The bottom of a frustrated band on an infinite decorated chain of three sites per cell

The operator cᵢ† puts a particle on site i. H is the sum of h over all shifts of the site numbers by multiples of 3. Enclose the lowest one-particle energy E₀ for
  (a) h = (−c₁†c₃ − 2c₁†c₅ − 2c₂†c₃ − c₂†c₅ + c₂†c₆ − c₃†c₆ + h.c.) − c₁†c₁ − c₃†c₃
  (b) h = (−c₁†c₃ − c₁†c₅ + c₂†c₃ − c₂†c₅ − c₂†c₆ + c₃†c₆ + h.c.) − c₁†c₁ − c₃†c₃
  (c) h = (−c₁†c₃ − c₁†c₅ − c₂†c₃ + c₂†c₅ − c₂†c₆ − c₃†c₆ + h.c.) + 2c₁†c₁ − c₂†c₂
  (d) h = (c₁†c₃ − 2c₁†c₅ − 2c₂†c₃ − 2c₂†c₅ − 2c₂†c₆ + c₃†c₆ + h.c.) − c₁†c₁ − c₂†c₂

Bounds are rounded outwards (lower ones down, upper ones up). Percentages come from the rounded numbers as printed.

(a) For amplitudes that gain a phase z = exp(ik) per cell, H becomes
  [−1, −2z, −1]
  [−2z⁻¹, −z − z⁻¹, −2 + z]
  [−1, −2 + z⁻¹, −1 − z − z⁻¹]
Making every hopping negative can only lower E₀, as replacing ψ by |ψ| shows. The least ratio Hψ/ψ of any positive ψ is then a lower bound (Barta). With all hoppings negative and z = 1, (5, 9, 9) goes to (−32, −55, −59), so E₀ ≥ −59/9 ≥ −6.56.

With the true signs, and x = cos k in [−1, 1], the leading minors of H + 4.8 are
  3.8
  −7.6x + 14.24 ≥ 6.64, least at x = 1
  23.2x² − 48.16x + 26.312 ≥ 1.352, least at x = 1
The last is never negative and the others are positive, so by Sylvester's criterion E₀ ≥ −4.8. But det(H + 4.7) = 22.8x² − 45.36x + 22.343 is −0.217 at x = 1, so a level lies below −4.7.

Hence −4.8 ≤ E₀ ≤ −4.7, a gap of 2.5% of the upper bound's depth below the spectrum's mean (at −2/3). Numerically (uncertified) E₀ ≈ −4.7145, so the lower bound has 86% of the slack.

(b) Now H(z) is
  [−1, −z, −1]
  [−z⁻¹, −z − z⁻¹, 1 − z]
  [−1, 1 − z⁻¹, −1 + z + z⁻¹]
With all hoppings negative and z = 1, (4, 7, 9) goes to (−20, −36, −45), so E₀ ≥ −36/7 ≥ −5.15.

With the true signs, the leading minors of H + 4.3 are
  3.3
  −6.6x + 13.19 ≥ 6.59, least at x = 1
  −17.2x² + 15.2x + 34.627 ≥ 2.227, least at x = −1
So E₀ ≥ −4.3. But det(H + 4.2) = −16.8x² + 14.8x + 31.208 is −0.392 at x = −1, so a level lies below −4.2.

Hence −4.3 ≤ E₀ ≤ −4.2, a gap of 2.8% of the upper bound's depth below the spectrum's mean (at −2/3). Numerically E₀ ≈ −4.2155, so the lower bound has 85% of the slack.

(c) Now H(z) is
  [2, −z, −1]
  [−z⁻¹, −1 + z + z⁻¹, −1 − z]
  [−1, −1 − z⁻¹, −z − z⁻¹]
With all hoppings negative and z = 1, (1, 4, 3) goes to (−5, −19, −15), so E₀ ≥ −5.

With the true signs, the leading minors of H + 3.4 are
  5.4
  10.8x + 11.96 ≥ 1.16, least at x = −1
  −25.6x² − 2x + 29.464 ≥ 1.864, least at x = 1
So E₀ ≥ −3.4. But det(H + 3.3) = −25.2x² − 2x + 26.027 is −1.173 at x = 1, so a level lies below −3.3.

Hence −3.4 ≤ E₀ ≤ −3.3, a gap of 2.8% of the upper bound's depth below the spectrum's mean (at 1/3). Numerically E₀ ≈ −3.3395, so the lower bound has 61% of the slack.

(d) Now H(z) is
  [−1, −2z, 1]
  [−2z⁻¹, −1 − 2z − 2z⁻¹, −2 − 2z]
  [1, −2 − 2z⁻¹, z + z⁻¹]
With all hoppings negative and z = 1, (4, 9, 6) goes to (−28, −77, −52), so E₀ ≥ −26/3 ≥ −8.67.

With the true signs, the leading minors of H + 7.2 are
  6.2
  −24.8x + 34.44 ≥ 9.64, least at x = 1
  −33.6x² − 147.28x + 184.168 ≥ 3.288, least at x = 1
So E₀ ≥ −7.2. But det(H + 7.1) = −32.8x² − 143.62x + 172.891 is −3.529 at x = 1, so a level lies below −7.1.

Hence −7.2 ≤ E₀ ≤ −7.1, a gap of 1.6% of the upper bound's depth below the spectrum's mean (at −2/3). Numerically E₀ ≈ −7.1524, so the upper bound has 52% of the slack.